Building Bazley's bound for ¹A₁, ³A₁ and ³T₂ in HeH₄⁴⁺ (centred tetrahedron, R = 3 bohr)

Two electrons move in the continuum around fixed nuclei: H(1), H(2), H(3) and H(4) form a regular tetrahedron, at a distance R from He at its centre, where R = 3. In atomic units Ĥ = h₁ + h₂ + 1/r₁₂, with h = −∇²/2 − 2/r_He − 1/r_H(1) − 1/r_H(2) − 1/r_H(3) − 1/r_H(4). Energies omit the nuclear repulsion, 4·2/3 + 6·1/4.899 ≈ 3.891. The point group is Td, with He at (0, 0, 0) and H(1) at (1.73, 1.73, 1.73) and the others placed by symmetry. In each of the sectors ¹A₁ (totally symmetric), ³A₁ and ³T₂ (transforming like z), the levels are E₀ ≤ E₁ ≤ …, with each multiplet counted once. Which configurations carry the lower bound on E₀?

Bounds are rounded outwards (lower ones down, upper ones up). Gaps and percentages come from the printed numbers.

The states of h below −0.92 are counted by the eigenvalues above 1 of its Birman–Schwinger kernel. Expanding that in 1925 Sturmians, with a bound on the rest, shows that eigenvalue number 22 is at most 0.966, so there are only 21: 4×a₁ + 4×t₂ + e + t₁. Gaussian orbitals |i⟩ approximate those, and t₂ + 2×a₁ more, marked °, allow for correlation. Bounds on their residuals prove h ≥ Σ eᵢ|i⟩⟨i| − 0.92(1 − P), where P projects on all 26. These are the main ones used below, with their radius about the centre of charge, their mean inverse distance from each kind of centre (which shows where they sit) and their e:

orbital | √⟨r²⟩ | ⟨1/r_He⟩ | ⟨1/r_H(1)⟩ | e
1a₁ | 0.868 | 2.00 | 0.33 | −3.335
1t₂ | 2.57 | 0.49 | 0.39 | −1.882
2a₁ | 2.79 | 0.54 | 0.40 | −1.862
2t₂ | 2.86 | 0.47 | 0.37 | −1.484
3a₁ | 3.2 | 0.50 | 0.38 | −1.250
3t₂ | 3.7 | 0.39 | 0.27 | −1.154
4a₁ | 4.5 | 0.32 | 0.25 | −1.049
5t₂° | 3.5 | 0.57 | 0.41 | −0.786
5a₁° | 3.4 | 0.99 | 0.44 | −0.558
6a₁° | 3.4 | 1.14 | 0.44 | −0.351

Without repulsion a configuration has its bare energy, the sum of its e. A state with an electron outside P is only known to lie above −3.335 − 0.92 = −4.255, a ceiling on every bound from these orbitals. Bazley's projection restores part of the repulsion: by Cauchy–Schwarz, 1/r₁₂ is at least the operator that is (Q r₁₂ Q)⁻¹ on a set Q of configurations and 0 elsewhere, so that replacement lowers every level. A bound is set either by an eigenvalue of the matrix inside Q or by something left outside. Q starts from the lowest configuration. Each later step adds the lowest one outside if that holds the bound down, and otherwise the one that gains most at that step. The first few give a certificate: with their bare energies D on a diagonal and a rounded matrix M ≥ Q r₁₂ Q, completing squares in D + M⁻¹ − x leaves as many negative ones as there are eigenvalues below x. That is done with the exact M⁻¹ and shown rounded, without terms under 0.0005, and rounding M and x can leave it a little below the table's row for the same configurations. The conclusions use each table's last row, and not these short certificates.

¹A₁ has 6·7/2 (a₁⊗a₁) + 5·6/2 (t₂⊗t₂) + 1·2/2 (e⊗e) + 1·2/2 (t₁⊗t₁) = 38 configurations. From above, 64 correlated Gaussians give −5.5743, which leaves 1.0957 to recover from bare (1a₁)².

added to Q | its bare energy | bound set by | E₀ ≥ | recovered
(1a₁)² | −3.335 − 3.335 = −6.670 | Q's matrix | −5.758 | 83.2%
1a₁ 2a₁ | −3.335 − 1.862 = −5.197 | Q's matrix | −5.736 | 85.2%
1a₁ 3a₁ | −3.335 − 1.250 = −4.585 | Q's matrix | −5.723 | 86.4%
1a₁ 5a₁° | −3.335 − 0.558 = −3.893 | Q's matrix | −5.711 | 87.5%
1a₁ 6a₁° | −3.335 − 0.351 = −3.686 | Q's matrix | −5.700 | 88.5%
1a₁ 4a₁ | −3.335 − 1.049 = −4.384 | Q's matrix | −5.689 | 89.5%
1t₂ 2t₂ | −1.882 − 1.484 = −3.366 | Q's matrix | −5.688 | 89.6%
all 38 |  | Q's matrix | −5.664 | 91.8%

For the first three, with x = −5.724:

rows of M | rows of M⁻¹, to four decimals | diagonal of D + M⁻¹ − x
1.096  −0.338  −0.203 | 0.9713  0.1379  0.0884 | 0.0253
−0.338  2.732  −0.548 | 0.1379  0.3991  0.0800 | 0.9261
−0.203  −0.548  3.084 | 0.0884  0.0800  0.3443 | 1.4833

The quadratic form is about 1.483(v₃ + 0.060v₁ + 0.054v₂)² + 0.922(v₂ + 0.144v₁)² + 0.0008v₁². Outside Q nothing is below 1a₁ 4a₁ at −4.384, so E₀ ≥ −5.724, against the table's −5.723.

³A₁ has 6·5/2 (a₁⊗a₁) + 5·4/2 (t₂⊗t₂) = 25 configurations. From above, 64 correlated Gaussians give −4.8108, which leaves 0.3862 to recover from bare 1a₁ 2a₁.

added to Q | its bare energy | bound set by | E₀ ≥ | recovered
1a₁ 2a₁ | −3.335 − 1.862 = −5.197 | Q's matrix | −4.838 | 93.0%
1a₁ 4a₁ | −3.335 − 1.049 = −4.384 | Q's matrix | −4.833 | 94.3%
1a₁ 3a₁ | −3.335 − 1.250 = −4.585 | Q's matrix | −4.828 | 95.5%
1a₁ 6a₁° | −3.335 − 0.351 = −3.686 | Q's matrix | −4.826 | 96.1%
1a₁ 5a₁° | −3.335 − 0.558 = −3.893 | Q's matrix | −4.823 | 96.8%
1t₂ 5t₂° | −1.882 − 0.786 = −2.668 | Q's matrix | −4.822 | 97.1%
1t₂ 3t₂ | −1.882 − 1.154 = −3.036 | Q's matrix | −4.820 | 97.6%
all 25 |  | Q's matrix | −4.818 | 98.1%

For the first three, with x = −4.83:

rows of M | rows of M⁻¹, to four decimals | diagonal of D + M⁻¹ − x
2.79  −0.50  −0.51 | 0.3776  0.0436  0.0619 | 0.0106
−0.50  4.34  −0.01 | 0.0436  0.2355  0.0079 | 0.6815
−0.51  −0.01  3.12 | 0.0619  0.0079  0.3306 | 0.5756

The quadratic form is about 0.681(v₂ + 0.064v₁ + 0.012v₃)² + 0.576(v₃ + 0.107v₁)² + 0.0012v₁². Outside Q nothing is below the ceiling at −4.255, so E₀ ≥ −4.83, against the table's −4.828.

³T₂ has 6·5 (a₁⊗t₂) + 5·4/2 (t₂⊗t₂) + 5·1 (t₂⊗e) + 5·1 (t₂⊗t₁) + 1·1 (e⊗t₁) = 51 configurations. From above, 128 correlated Gaussians give −4.8058, which leaves 0.4112 to recover from bare 1a₁ 1t₂.

added to Q | its bare energy | bound set by | E₀ ≥ | recovered
1a₁ 1t₂ | −3.335 − 1.882 = −5.217 | Q's matrix | −4.833 | 93.4%
1a₁ 3t₂ | −3.335 − 1.154 = −4.489 | Q's matrix | −4.826 | 95.1%
1t₂ 2a₁ | −1.882 − 1.862 = −3.744 | Q's matrix | −4.824 | 95.6%
1t₂ 2t₂ | −1.882 − 1.484 = −3.366 | Q's matrix | −4.822 | 96.1%
2a₁ 3t₂ | −1.862 − 1.154 = −3.016 | Q's matrix | −4.821 | 96.3%
2a₁ 2t₂ | −1.862 − 1.484 = −3.346 | Q's matrix | −4.820 | 96.5%
2t₂ 3t₂ | −1.484 − 1.154 = −2.638 | Q's matrix | −4.820 | 96.5%
all 51 |  | Q's matrix | −4.816 | 97.5%

For the first three, with x = −4.826:

rows of M | rows of M⁻¹, to four decimals | diagonal of D + M⁻¹ − x
2.61  −0.55  −0.28 | 0.3990  0.0616  0.0269 | 0.0080
−0.55  3.55  0.03 | 0.0616  0.2912  0.0021 | 0.6282
−0.28  0.03  4.08 | 0.0269  0.0021  0.2469 | 1.3289

The quadratic form is about 1.329(v₃ + 0.020v₁ + 0.002v₂)² + 0.628(v₂ + 0.098v₁)² + 0.0014v₁². Outside Q nothing is below 1a₁ 2t₂ at −4.819, so E₀ ≥ −4.826, against the table's −4.824.

Taking out of the full Q every configuration with an orbital of one symmetry lowers the bounds by:

orbitals | ¹A₁ | ³A₁ | ³T₂
a₁ | 1.006 (to bare (1a₁)²) | 0.379 (to bare 1a₁ 2a₁) | 0.401 (to bare 1a₁ 1t₂)
t₂ | 0.017 | 0.005 | 0.401 (to bare 1a₁ 1t₂)
e | under 0.001 | unused | 0.001
t₁ | under 0.001 | unused | under 0.001

The full bounds took 20 s. In the vector that attains each (uncertified), the slack comes from the projected repulsion and from replacing h by e. Those two parts reach from the unrounded bound up to that vector's own true energy, and so need not add up to the gap to the Gaussians' upper bound. That gap is also given relative to the ionization energy (the ion's ground energy, from a separate trial function, less this level's upper bound: −3.334 + 5.574 = 2.240 for ¹A₁, −3.334 + 4.810 = 1.476 for ³A₁, −3.334 + 4.805 = 1.471 for ³T₂).

sector | leading weights | true − projected repulsion | ⟨h₁ + h₂⟩ − bare | gap
¹A₁ | (1a₁)² 0.952, 1a₁ 2a₁ 0.035, 1a₁ 3a₁ 0.0052 | 1.0303 − 0.9236 = 0.1067 | 0.0066 | 0.0897 (4.0%)
³A₁ | 1a₁ 2a₁ 0.977, 1a₁ 3a₁ 0.014, 1a₁ 4a₁ 0.0059 | 0.3684 − 0.3628 = 0.0056 | 0.0033 | 0.0072 (0.49%)
³T₂ | 1a₁ 1t₂ 0.951, 1a₁ 2t₂ 0.036, 1a₁ 3t₂ 0.010 | 0.3878 − 0.3766 = 0.0112 | 0.0017 | 0.0102 (0.69%)